A Delsarte–Yudin test of orthogonal simplices with 2, 3, 3 and 4 vertices as a ground state of exp(−2r²) on S⁷

N = 12 classical particles lie on the unit sphere in ℝ⁸, and r is the chord between two. The energy E sums exp(−2r²) over all 66 pairs, and E₀ is its minimum. The candidate is the vertices of regular simplices of 2, 3, 3 and 4 points, centred at 0 in mutually orthogonal subspaces.

Bounds are rounded outwards (lower ones down, upper ones up). Unlike other decimals, differences from a bound (also as percentages) use its printed value.

The simplices contain 1 pair with inner product −1, 6 pairs with inner product −1/2 and 6 pairs with inner product −1/3, and the other 53 pairs are orthogonal.

With t = x·y = 1 − r²/2, a pair has f(t) = exp(4t − 4). The zonal polynomials of S⁷ are P₁ = t, P₂ = (8t² − 1)/7, P₃ = (10t³ − 3t)/7, … Decimals are calculated from unrounded values, and then rounded.
t | partners n (mean) | f | P₂ | P₃
−1 | 1/6 | 0.00033546 | 1 | −1
−1/2 | 1 | 0.0024788 | 1/7 | 1/28
−1/3 | 1 | 0.0048279 | −1/63 | 17/189
0 | 53/6 | 0.018316 | −1/7 | 0
So E/N = ½ Σ n f = 0.08458. The candidate's structure factors S_k = 1 + Σ n P_k are S₁ = 0, S₂ = 2/63, S₃ = 725/756, so it's a 1-design. Any configuration's S_k are sums of squares, and for h = Σ c_k P_k,
2E/N = 12c₀ − h(1) + Σ n (f − h) + Σ_(k≥1) c_k S_k.
A bound needs h ≤ f and c₁, c₂, … ≥ 0.

Interpolating f at its own −1, −1/2, −1/2, −1/3, −1/3, 0, 0 gives Newton coefficients 0.00033546, 0.0042866, 0.011257, 0.020736, 0.024863, 0.02913, 0.024987, and h = 0.043332 + 0.14219 P₁ + 0.20797 P₂ + 0.18078 P₃ + 0.10148 P₄ + 0.03591 P₅ + 0.0064418 P₆. It proves E₀/N ≥ −0.0991, and misses the candidate by (c₂S₂ + c₃S₃ + c₄S₄ + c₅S₅ + c₆S₆)/2 ≈ 0.184.

In an ideal 2-design, the 11 partners would have Σt = −1, Σt² = 1/2. Radau quadrature puts them at −1 and the root of 20t + 1, with weights 0.47, 10.53. The divided differences of f at −1, −1/20, −1/20 are
order 0: 0.00033546, 0.014996, 0.014996
order 1: 0.015432, 0.059982
order 2: 0.046895
Newton's products expand as
t + 1 = 1 + P₁
(t + 1)(t + 1/20) = 7/40 + (21/20) P₁ + (7/8) P₂
So h = 0.023974 + 0.064672 P₁ + 0.041033 P₂. The slack f − h = (t + 1)(t + 1/20)² f⁽³⁾(ξ)/6 is nonnegative, like every derivative of f. Hence E₀/N ≥ (12c₀ − h(1))/2 ≈ (12 × 0.023974 − 0.12968)/2, and
0.07900 ≤ E₀/N ≤ 0.08458.

These bounds differ by 0.00558, which is 6.6% of the upper bound. Of the slack, 44.7% comes from t = −1/2, 27.5% from t = −1/3, 16.1% from t = 0 and 11.7% from S₂. The candidate is not a ground state: numerical descent reaches a verified E/N ≤ 0.08364, which is below the candidate's E/N by 0.000940, or 17% of the gap. So 0.07900 ≤ E₀/N ≤ 0.08364.

Lower degrees give 0.070 (degree 1, contacts at −0.091).